Moments of a positive wave function for a sextic potential in three dimensions

(a) A particle in three dimensions has H = −∇² + V with V = r⁶ + r⁴ − 4r² (ħ²/2m = 1). E₀ is its lowest energy. Enclose E₀ by the method of Handy and Bessis, with no trial state.
(b) As in (a), with V = r⁶ + r⁴ − 6r².

Bounds are rounded outwards (lower ones down, upper ones up). Gaps and percentages come from the rounded numbers as printed.

(a) The ground state has no node, so work among radial states. Here ∇²ψ = ψ″ + 2ψ′/r, with weight r².

The lowest eigenfunction ψ is positive, so μₙ = (r²ⁿ e^(−r⁴/4 − r²/4), ψ) are moments of a positive measure; set μ₀ = 1. Moving H onto the test function gives Eμₙ = (H(r²ⁿ e^(−r⁴/4 − r²/4)), ψ), which fixes each next moment.

Eμ₀ = 3μ₀/2 + 3μ₁/4 gives μ₁ = (4E − 6)/3. Now μ₁ ≥ 0, that is E ≥ 1.5.

Eμ₁ = −6μ₀ + 7μ₁/2 + 19μ₂/4 gives μ₂ = (16E² − 80E + 156)/57. By Cauchy–Schwarz, μ₀μ₂ − μ₁² ≥ 0, that is −32E² + 84E − 27 ≥ 0. Its real zeros are near 0.375 and 2.2500. It is negative for E ≥ 2.26, so E₀ < 2.26.

Eμ₂ = −20μ₁ + 11μ₂/2 + 35μ₃/4 gives μ₃ = (64E³ − 672E² + 8464E − 12552)/1995. By Cauchy–Schwarz, μ₁μ₃ − μ₂² ≥ 0, that is −128E⁴ + 976E³ + 10036E² − 32664E + 18099 ≥ 0. Its real zeros are near −7.55, 0.727, 2.08206 and 12.4. It is negative on [1.5, 2.082], so E₀ > 2.082.

So 2.082 ≤ E₀ ≤ 2.260, a gap of 4.2% of the zero-point energy (4.20). Numerically (uncertified) E₀ ≈ 2.1332. On the same scale the lower bounds 1.500 and 2.082 miss it by 15% and 1.2%, and the upper by 3.0%.

(b) Eμ₀ = 3μ₀/2 − 5μ₁/4 gives μ₁ = (6 − 4E)/5. Now μ₁ ≥ 0, that is E ≤ 1.5.

Eμ₁ = −6μ₀ + 7μ₁/2 + 11μ₂/4 gives μ₂ = (−16E² + 80E + 36)/55. By Cauchy–Schwarz, μ₀μ₂ − μ₁² ≥ 0, that is −32E² + 116E − 27 ≥ 0. Its real zeros are near 0.2500 and 3.38. It is negative for E ≤ 0.24, so E₀ > 0.24.

Eμ₂ = −20μ₁ + 11μ₂/2 + 27μ₃/4 gives μ₃ = (−64E³ + 672E² − 5136E + 4488)/1485. By Cauchy–Schwarz, μ₁μ₃ − μ₂² ≥ 0, that is −128E⁴ + 1104E³ + 4020E² − 21624E + 8163 ≥ 0. Its real zeros are near −4.99, 0.41255, 3.06 and 10.1. It is negative on [0.413, 1.5], so E₀ < 0.413.

So 0.240 ≤ E₀ ≤ 0.413, a gap of 3.9% of the zero-point energy (4.43). Numerically (uncertified) E₀ ≈ 0.3686. On the same scale the lower bound misses it by 2.9%, and the upper bounds 1.500 and 0.413 by 26% and 1.0%.